5-state Potts model on the rectangular lattice, with J₁, J₂, J₃, J₄ and J₅

The infinite rectangular lattice consists of the integer points (x, y), with metric R² = x² + 2y². Each site has one of 5 colours s, and H = Σ J δ(sᵢ, sⱼ), counting each pair once, with couplings labelled by symmetry class.

class | R² | example | pairs per site
1 | 1 | (0,0) to (1,0) | 1
2 | 2 | (0,0) to (0,1) | 1
3 | 3 | (0,0) to (1,1) | 2
4 | 4 | (0,0) to (2,0) | 1
5 | 6 | (0,0) to (2,1) | 2

Bound the ground-state energy per site, E₀, for (J₁, J₂, J₃, J₄, J₅) = (12, −9, −12, 10, −1), (−6, 2, 1, 1, −3), (6, 1, −2, 2, −1) and (−6, 3, −3, −2, −2).

With spatial averages P = ⟨δ(sᵢ, sⱼ)⟩, the energy per site is E = J₁P₁ + J₂P₂ + 2J₃P₃ + J₄P₄ + 2J₅P₅. An inequality that holds in every state of a small cluster can be averaged over all the cluster's symmetry images. That makes it a linear constraint on these moments in any configuration, periodic or not. Below, a, b, c, … are the values on a cluster's sites, in order, and brackets give the classes of their pairs. Each step adds a constraint that the last optimum violates, and minimizes E again. The steps were picked from a wider search, with the final certificate known.

For (12, −9, −12, 10, −1), E = 12P₁ − 9P₂ − 24P₃ + 10P₄ − 2P₅. Term by term, E ≥ −35 at the moments (P₁, P₂, P₃, P₄, P₅) = (0, 1, 1, 0, 1).
On the triangle a (0,0), b (2,0), c (1,1) [ac, bc in class 3; ab in 4], weights 1, 1, −1 give ⟨Σ N²⟩ = 3 − 4P₃ + 2P₄ ≥ 1, or L₁ = 1 − 2P₃ + P₄ ≥ 0. Here N is the total weight of the sites of one colour, and 5 integers with a given sum have the least Σ N² when as equal as possible. It was −1 at the last optimum; now linear programming gives E ≥ −25 at (0, 1, 1, 1, 1).
On the right triangle a (0,0), b (1,0), c (0,1) [ab in 1; ac in 2; bc in 3], weights 1, 1, −1 give ⟨Σ N²⟩ = 3 + 2P₁ − 2P₂ − 2P₃ ≥ 1, or L₂ = 1 + P₁ − P₂ − P₃ ≥ 0. It was −1; now E ≥ −37/2 at (0, 1/2, 1/2, 0, 1).
On (0,0), (1,0), (2,1) [ab in 1; bc in 3; ac in 5], weights 1, 1, −1 give ⟨Σ N²⟩ = 3 + 2P₁ − 2P₃ − 2P₅ ≥ 1, or L₃ = 1 + P₁ − P₃ − P₅ ≥ 0. It was −1/2; now E ≥ −35/2 at (0, 1/2, 1/2, 0, 1/2).
On a (0,0), b (1,0), c (2,0), d (0,1) [ab, bc in 1; ad in 2; bd in 3; ac in 4; cd in 5], weights 1, 1, 1, −1 give ⟨Σ N²⟩ = 4 + 4P₁ − 2P₂ − 2P₃ + 2P₄ − 2P₅ ≥ 1+1, or L₄ = 1 + 2P₁ − P₂ − P₃ + P₄ − P₅ ≥ 0. It was −1/2; now E ≥ −33/2 at (0, 1/2, 1/2, 0, 0).
On a (−1,0), b (0,0), c (1,0), d (0,1) [ab, bc in 1; bd in 2; ad, cd in 3; ac in 4], weights 1, 1, 1, −1 give ⟨Σ N²⟩ = 4 + 4P₁ − 2P₂ − 4P₃ + 2P₄ ≥ 1+1, or L₅ = 1 + 2P₁ − P₂ − 2P₃ + P₄ ≥ 0. It was −1/2; now E ≥ −16 at (1/3, 2/3, 2/3, 1/3, 2/3).
On a (0,0), b (1,0), c (2,0), d (0,1), e (1,1) [ab, bc, de in 1; ad, be in 2; ae, bd, ce in 3; ac in 4; cd in 5], weights 1, 1, 1, −1, −1 give ⟨Σ N²⟩ = 5 + 6P₁ − 4P₂ − 6P₃ + 2P₄ − 2P₅ ≥ 1, or L₆ = 2 + 3P₁ − 2P₂ − 3P₃ + P₄ − P₅ ≥ 0. It was −2/3; now E ≥ −15 at (1/2, 1, 1/2, 0, 0).
The certificate is E + 15 = 6L₁ + 4L₆ + (1 − P₂) + 2P₅, in which no term is negative. From above, a search of periodic cells suggests colour 1 where x ≡ 0, 1 mod 4; otherwise colour 2 (4-site cell). Per cell 2 of 4, 4 of 4, 4 of 8, 0 of 4 and 0 of 8 pairs are alike, which matches the optimum, so E₀ = −15.
Relative to the ordering energy (a uniformly random configuration’s energy minus this one’s), −13/5 + 15 = 62/5, the gap went 161%, 81%, 28%, 20%, 12%, 8.1%, 0, and dropping one constraint reopens it to 48% (L₁) or 8.1% (L₆). For general couplings the multipliers are (−J₁ − 2J₃)/2 on L₁, J₁/3 on L₆, (−2J₁ − 3J₂)/3 on (1 − P₂), (J₁ + 6J₃ + 6J₄)/6 on P₄ and (J₁ + 6J₅)/3 on P₅. Varying J₅ alone, the proof holds for J₅ ≥ −2. Below −2 the structure is beaten by colour 1 everywhere, with moments (1, 1, 1, 1, 1).

For (−6, 2, 1, 1, −3), E = −6P₁ + 2P₂ + 2P₃ + P₄ − 6P₅. With L₁ to L₆, E ≥ −12 at (1, 0, 0, 0, 1).
On the sites of L₃, weights −1, 1, 1 give ⟨Σ N²⟩ = 3 − 2P₁ + 2P₃ − 2P₅ ≥ 1, or L₇ = 1 − P₁ + P₃ − P₅ ≥ 0. It was −1; now E ≥ −9 at (1, 0, 1, 1, 1).
On the sites of L₂, weights 1, −1, 1 give ⟨Σ N²⟩ = 3 − 2P₁ + 2P₂ − 2P₃ ≥ 1, or L₈ = 1 − P₁ + P₂ − P₃ ≥ 0. It was −1; now E ≥ −8 at (1/2, 0, 1/2, 0, 1).
The certificate is E + 8 = L₁ + 5L₇ + L₈ + P₂ + (1 − P₅). Take colour 1 where x + 2y ≡ 0, 1 mod 4; otherwise colour 2 (4-site cell). Per cell 2 of 4, 0 of 4, 4 of 8, 0 of 4 and 8 of 8 pairs are alike, which matches the optimum, so E₀ = −8.
Relative to the ordering energy, −7/5 + 8 = 33/5, the gap went 61%, 15%, 0, and dropping one constraint reopens it to 61% (L₇) or 15% (L₈). Dropping just L₁ costs nothing. The simpler choice of colour 1 everywhere has moments (1, 1, 1, 1, 1), so the certificate's nonzero term is P₂ = 1, and it lies 1 above the lower bound.

For (6, 1, −2, 2, −1), E = 6P₁ + P₂ − 4P₃ + 2P₄ − 2P₅. With L₁ to L₈, E ≥ −3 at (0, 0, 1/2, 0, 1/2).
The certificate is E + 3 = L₁ + 2L₃ + 4P₁ + P₂ + P₄. Take colour 1 where x − y ≡ 0 mod 3; colour 2 for 1; otherwise colour 3 (3-site cell). Per cell 0 of 3, 0 of 3, 3 of 6, 0 of 3 and 3 of 6 pairs are alike, which matches the optimum, so E₀ = −3.
As P₅ = 1/2 + (1/2)L₁ − L₃ + P₁ − (1/2)P₄, any configuration within ε of E₀ has 1/2 − (1/2)ε ≤ P₅ ≤ 1/2 + (1/2)ε.

For (−6, 3, −3, −2, −2), E = −6P₁ + 3P₂ − 6P₃ − 2P₄ − 4P₅. With L₁ to L₈, E ≥ −15 at (1, 1, 1, 1, 1).
The certificate is E + 15 = 3L₈ + 3(1 − P₁) + 3(1 − P₃) + 2(1 − P₄) + 4(1 − P₅). Take colour 1 everywhere. Per cell 1 of 1, 1 of 1, 2 of 2, 1 of 1 and 2 of 2 pairs are alike, which matches the optimum, so E₀ = −15.
Relative to the ordering energy, −3 + 15 = 12, dropping one constraint reopens the gap to 25% (L₈). For general couplings the multipliers are J₂ on L₈, −J₁ − J₂ on (1 − P₁), −J₂ − 2J₃ on (1 − P₃), −J₄ on (1 − P₄) and −2J₅ on (1 − P₅). Varying J₃ alone, the proof holds for J₃ ≤ −3/2.

The searches whose results were kept took 0.01 s, with candidate clusters and inequalities already listed.